Freezing one spin at a time: a lower bound for a 15-site piece of the square lattice in the Hubbard model

The sites, with one orbital each, lie on a square grid:

 1   2
 3   4   5   6
     7       8   9
    10  11  12  13
        14  15

The 18 nearest-neighbour bonds are 1–2, 3–4–5–6, 8–9, 10–11–12–13, 14–15, 1–3, 2–4, 4–7, 6–8, 7–10, 8–12, 9–13, 11–14 and 12–15. The Hamiltonian is H = −t Σ hᵢⱼ + Σ εᵢnᵢ + U Σ nᵢ↑nᵢ↓, where hᵢⱼ = Σσ (c†ᵢσ cⱼσ + h.c.) hops along a bond. Here t = 1 and U = 2, so energies are in units of t. The site energy εᵢ is −2 on sites 8 and 11, and 0 elsewhere.

We bound E₀, the lowest energy of this finite lattice model with 10 electrons, from below using only 15×15 matrices.

Bounds are rounded outwards (lower ones down, upper ones up), unless marked “about”. Gaps and percentages come from the printed numbers.

The one-electron levels are −3.472, −2.814, −2.347, −1.311, −1, −0.866, −0.529, 0 (twice), 0.202, 1, 1.240, 1.343, 2.168 and 2.385, so 10 free electrons close a shell below a gap of 0.134. Minimizing the one-body part and the interaction separately gives about −21.89. From above, the best determinant found, which breaks spin symmetry with |n↑ − n↓| up to 0.37, gives −18.146 and a matrix-product state of bond dimension 200 gives E₀ ≤ −18.735, a correlation energy of 0.589.

Every multiplet has a state with five electrons of each spin. Write H = H↑ + H↓, where H↑ has the up spins' one-body terms and half of the interaction. The down electrons don't move in H↑ (a Falicov–Kimball model), so its minimum is found by freezing them on five sites, raising those by 1, and filling the lowest five levels. H↓ has the same minimum. There are 3,003 patterns, in 1,182 symmetry classes, and all were bounded in interval arithmetic in 0.08 s. These are the lowest eight and the highest two. A bond is cut if just one of its ends holds a frozen electron.

frozen on | equivalent patterns | bonds cut | moving electrons there | energy ≥
{2, 9, 13, 14, 15} | 2 | 6 | 0.41 | −10.2153
{9, 12, 13, 14, 15} | 1 | 4 | 0.41 | −10.2059
{7, 9, 10, 13, 14} | 2 | 6 | 0.43 | −10.1996
{2, 7, 9, 10, 13} | 4 | 6 | 0.44 | −10.1972
{5, 6, 9, 13, 14} | 2 | 6 | 0.39 | −10.1941
{2, 7, 9, 13, 14} | 4 | 8 | 0.47 | −10.1928
{2, 5, 6, 9, 13} | 4 | 6 | 0.38 | −10.1832
{2, 9, 12, 13, 15} | 4 | 6 | 0.46 | −10.1711
{1, 4, 6, 8, 11} | 2 | 12 | 1.79 | −8.8959
{4, 6, 8, 10, 11} | 1 | 10 | 1.82 | −8.8478

With {2, 9, 13, 14, 15} frozen, the filled levels are −3.355, −2.716, −2.224, −1.136 and −0.784, and the next is −0.510. Before rounding, the filled levels add up to the table's first energy, so E₀ ≥ 2×(−10.2153) = −20.4306. That closes 46% of the distance from −21.89 to the upper bound and leaves 288% of the correlation energy.

Nothing yet makes the frozen and the moving electrons share one density, as the two spins do at Sᶻ = 0 in any multiplet. Adding Σ wᵢ(nᵢ↑ − nᵢ↓) to H↑ and subtracting it from H↓ leaves H unchanged, and keeps the halves mirror images. A moving electron now pays wᵢ and a frozen one −wᵢ. The table gives mean densities per spin and site for the pattern above, each rounded on its own, and tuned values of w, with w₁ = 0.

equivalent sites | frozen | moving | trial state | w
1 | 0 | 0.37 | 0.29 | 0
2, 3 | 1/2 | 0.22 | 0.24 | −0.05
4 | 0 | 0.38 | 0.33 | 0.09
5, 7 | 0 | 0.50 | 0.32 | 0
6, 10 | 0 | 0.38 | 0.33 | 0.02
8, 11 | 0 | 0.75 | 0.58 | 0.4
9, 14 | 1 | 0.09 | 0.28 | −0.02
12 | 0 | 0.25 | 0.28 | 0
13, 15 | 1 | 0.05 | 0.30 | −0.05

lowest patterns now | bonds cut | filled levels' sum ≥ | Σw over the pattern | energy ≥
{2, 4, 5, 8, 11} | 10 | −8.6836 | 0.84 | −9.5236
{2, 4, 8, 9, 11} | 10 | −8.7026 | 0.82 | −9.5226
{6, 7, 9, 10, 13} | 6 | −9.5519 | −0.03 | −9.5219
{4, 8, 9, 11, 13} | 10 | −8.7016 | 0.82 | −9.5216
{2, 4, 8, 11, 13} | 12 | −8.7302 | 0.79 | −9.5202
{4, 7, 8, 11, 13} | 12 | −8.6802 | 0.84 | −9.5202

So E₀ ≥ 2×(−9.5236) = −19.0472, and the gap shrinks by 82%, to 53% of the correlation energy. For other U and electron numbers N the same steps give:

U | N | a lowest pattern at w = 0 | bonds cut | E₀ ≥ | with tuned w | E₀ ≤ (determinant)
−4 | 10 | {4, 8, 11, 13, 15} | 14 | −35.699 | −34.745 | −33.580
0.5 | 10 | {2, 3, 7, 9, 13} | 8 | −21.352 | −21.004 | −20.912
4 | 10 | {2, 9, 13, 14, 15} | 6 | −19.846 | −17.525 | −15.009
8 | 10 | {2, 9, 13, 14, 15} | 6 | −19.292 | −16.217 | −12.610
16 | 10 | {1, 2, 3, 9, 13} | 4 | −18.861 | −15.529 | −12.136
2 | 4 | {1, 2} | 2 | −12.571 | −11.596 | −11.317
2 | 6 | {5, 13, 15} | 6 | −16.995 | −15.540 | −15.232
2 | 8 | {9, 13, 14, 15} | 4 | −19.217 | −17.694 | −17.123
2 | 12 | {2, 3, 9, 10, 13, 14} | 10 | −21.083 | −19.373 | −18.293
2 | 14 | {2, 3, 6, 9, 10, 12, 14} | 16 | −21.112 | −18.873 | −17.515
2 | 16 | {1, 4, 5, 6, 9, 10, 12, 14} | 16 | −19.284 | −17.756 | −16.265